7 repelling beads joined by 11 springs

Classical beads a to g move in three dimensions. Each of the springs ab, ac, ae, bc, bd, bf, cd, cf, de, df, dg has the energy r²/2, and each of the 21 pairs of beads adds 1/r³, r being their distance. Springs can cross. Enclose the lowest energy E₀.

Bounds are rounded outwards (lower ones down, upper ones up), the best c down, and energies in other dimensions up. Gaps come from the printed bounds.

For any w > 0, 1/r³ ≥ m(w) − wr²/2 with m = (5/2)(w/3)^(3/5), and equality at w = 3/r⁵. Giving each pair a weight w leaves Σ m(w) plus a quadratic form in the positions, with the matrix Ω = L − L(w), where L is the springs' graph Laplacian and L(w) that of the weights. So Ω ⪰ 0 proves E₀ ≥ Σ m(w).

Equal weights. The degrees are 3, 4, 4, 5, 2, 3, 1, and det(λ − L) = λ(λ − 5)(λ⁵ − 17λ⁴ + 106λ³ − 298λ² + 371λ − 161). Its lowest nonzero root, 0.9418, must cover the eigenvalue 7w of L(w), so w = 0.1345 (rounded down) and E₀ ≥ 8.14.

Paths. There are 11, 9, 1 pairs at graph distances D = 1, 2, 3. Try w = c/D⁵. By Cauchy–Schwarz a pair's r² is at most D times the sum of r² along a shortest path, so it loads each spring there by c/D⁴, shared equally among such paths. The loads, divided by c, are
dg: 1 + 4/16 + 1/81 = 1.2623
de: 1 + (10/3)/16 + (1/3)/81 = 1.2124
df: 1 + 2/16 = 1.125
bd cd: 1 + (11/6)/16 + (1/3)/81 = 1.1187
ab ac ae: 1 + (4/3)/16 + (1/3)/81 = 1.0874
bf cf: 1 + (1/2)/16 = 1.0313
bc: 1
Loads up to 1 keep Ω ⪰ 0, so c ≈ 0.7922. The unrounded c gives m ≈ 1.1245, 0.1406, 0.0416 and E₀ ≥ 13.67. Testing Ω directly allows c = 0.8595, for 14.36.

Free weights. E is convex in the Gram matrix of the beads, so its minimum in 6 dimensions is easy to find, and its unrounded distances give the best w, here rounded down.
pairs | D | r | w | m
ab ac | 1 | 1.295 | 0.824 | 1.1514
ae | 1 | 1.302 | 0.802 | 1.1328
bc | 1 | 1.217 | 1.12 | 1.3842
bd cd | 1 | 1.305 | 0.793 | 1.1252
bf cf | 1 | 1.252 | 0.974 | 1.2729
de | 1 | 1.364 | 0.634 | 0.9838
df | 1 | 1.295 | 0.824 | 1.1514
dg | 1 | 1.336 | 0.705 | 1.0485
ad | 2 | 1.739 | 0.188 | 0.4744
af | 2 | 2.226 | 0.0548 | 0.2264
be ce | 2 | 1.863 | 0.133 | 0.3855
bg cg | 2 | 2.541 | 0.0282 | 0.1520
ef | 2 | 2.507 | 0.0303 | 0.1587
eg | 2 | 2.171 | 0.0622 | 0.2443
fg | 2 | 2.181 | 0.0608 | 0.2410
ag | 3 | 3.001 | 0.0123 | 0.0924
Ω has the diagonal 0.295, 0.128, 0.128, 1.063, 0.206, 0.082, 0.103, and exact elimination finds only the positive pivots 0.295, 0.02, 0.01, 0.467, 0.002, 0.002. So E₀ ≥ 15.311. Weights of 14 digits (<0.01 s) give 15.324914, and with the best of 150 descents in 3D,
15.324914 ≤ E₀ ≤ 15.324915.

Relative to the upper bound, the gap is 47% with equal weights, 11% with paths, 6.3% with the best c and under 0.0001% with free weights. The relaxed optimum spans 3 dimensions (numerically), with Σx² = 5.59, 3.81, 0.741 along its principal axes. The best energies found in 1D (26.8595) and in 2D (16.5080) obey the same bound.